Is there a gap in a qubit chain with the move 0011 ↔ 0101?

Each site of an infinite chain has the states |0⟩, |1⟩, and H = Σhᵢ, where hᵢ acts on 4 consecutive sites as 3P₁ + P₂, with orthogonal projectors on
P₁: |0011⟩ − |0101⟩
P₂: |1110⟩
Bound Δ, the infimum of the positive spectrum over all finite defects and domain walls between zero-energy states.

All bounds are rounded outwards (lower ones down, upper ones up). The percentage width comes from the printed bounds.

The moves conserve the count N(1). Up to period 3, the repeating patterns on which no term acts are 0, 1, 001 and 011.

Upper bounds. H maps a finite defect in such patterns only to other shapes and positions of it, and any positive level among these is at least Δ. A search of thousands of defects for low levels gave these examples:
- …000 111… and …000 10 111… form a closed class, which stays in place. On it 2H = [[3,−3], [−3,3]]. Here there is 1 zero mode, and the next level is 3.
- …000 111 000… and …000 1011 000… form a closed class, which stays in place. On it 2H = [[5,−3], [−3,3]]. Here the lowest level is (4 − √10)/2 ≤ 0.4189.
- …000 110110…, …000 10 101101… and …000 1001 110110… form a closed class, which stays in place. On it 2H = [[3,−3,0], [−3,6,−3], [0,−3,5]]. Here the lowest level is at most 0.232525, a root of 4x³ − 28x² + 45x − 9.

On 5 sites, h₁+h₂ splits the strings on which it acts into connected classes:
00011 00101 (and 3 more with this spectrum): [[3,−3], [−3,3]]/2, eigenvalues 0, 3
01110 (and 3 more with this spectrum): 1

On 7 sites, h₁+h₂+h₃+h₄ has these classes:
0000011 0000101 (and 17 more with this spectrum): [[3,−3], [−3,3]]/2, eigenvalues 0, 3
0001101 0010011 0010101 (and 3 more with this spectrum): [[3,0,−3], [0,3,−3], [−3,−3,6]]/2, eigenvalues 0, 3/2, 9/2
0001110 0010110 (and 3 more with this spectrum): [[5,−3], [−3,3]]/2, characteristic polynomial 2x² − 8x + 3, eigenvalues (4 − √10)/2, (4 + √10)/2
0011110 0101110 (and 1 more with this spectrum): [[5,−3], [−3,5]]/2, eigenvalues 1, 4
0111000 (and 23 more with this spectrum): 1

A short certificate, checked exactly, is M = 0.2{h₁,h₂} + 0.2{h₂,h₃} + 0.2{h₃,h₄} + 0.4{h₄,h₅} + 0.6{h₁,h₃} + 0.4{h₃,h₅} + 0.4{h₁,h₄} + 0.6{h₂,h₅} + {h₁,h₅} + ΣᵢΣ_P aᵢ(P) g(P) Pᵢ ≥ 0, where h = Σg(P) P:
projector | g | a₁, a₂, a₃, a₄, a₅ | g − Σa
P₁ | 3 | 1.2, 0.01, 1.35, 0.01, 0.28 | 0.15
P₂ | 1 | 0.01, 0.01, 0.46, 0.01, 0.36 | 0.15
The anticommutators have total weight 1 at each distance up to 4, as in H², and farther terms commute and have products ≥ 0. So the translates of M add up to at most H² − 0.15H, and Δ ≥ 0.15.

Lower bounds. Let εₘ be the least nonzero level of m consecutive terms with open ends. Terms more than 3 apart commute, so their products are ≥ 0, and ‖h‖ ≤ 3. Squaring the block and adding its translates, as Knabe did, then gives Δ ≥ (mεₘ − 3² × 3)/(m − 3), which no length below makes positive. More flexibly, a semidefinite program makes Σᵢⱼhᵢhⱼ/(m − |i − j|) − γΣhᵢ/m + Y⊗1 − 1⊗Y ≥ 0 on the block, where Y acts on the excited states of m − 1 terms, within each class of strings that they connect. Over all translates Y cancels and only distant products are missing, so H² ≥ γH and Δ ≥ γ.
m | largest matrix | εₘ ≥ | in the class of | unknowns in Y | γ | seconds
4 | 3 | 0.4188 | 0001110 | 26 | none | 0.05
5 | 5 | 0.2325 | 00110110 | 72 | 0.211 | 0.5
6 | 5 | 0.2325 | 000110110 | 187 | 0.232524 | 1
7 | 8 | 0.2325 | 0000110110 | – | not run | 0.09
8 | 8 | 0.2325 | 00000110110 | – | not run | 0.2
9 | 13 | 0.2325 | 000000110110 | – | not run | 0.4

What mattered at m = 6. Each version of that inequality is limited by a worst block state (uncertified), whose products at distance 0, 1, … add up to about the best γ, in units of its energy. With Y = 0 it has 7, 7, 18, 18, 25, 25% of its energy on successive terms (averaged over degenerate states), whereas Y forces equal shares.
version | % of its energy in the leading parts of h | products by distance | γ
Y = 0 | P₁: 50, P₂: 50 | 2.010, ≈0, −2.579, ≈0, ≈0, ≈0 | none
no products beyond distance 3 | P₁: 100 | 3.000, ≈0, −3.000, ≈0 | none
full | P₂: 66, P₁: 34 | 1.674, ≈0, −1.441, ≈0, ≈0, ≈0 | 0.232524

So 0.232524 ≤ Δ ≤ 0.232525, a width of under 0.001% of the upper bound.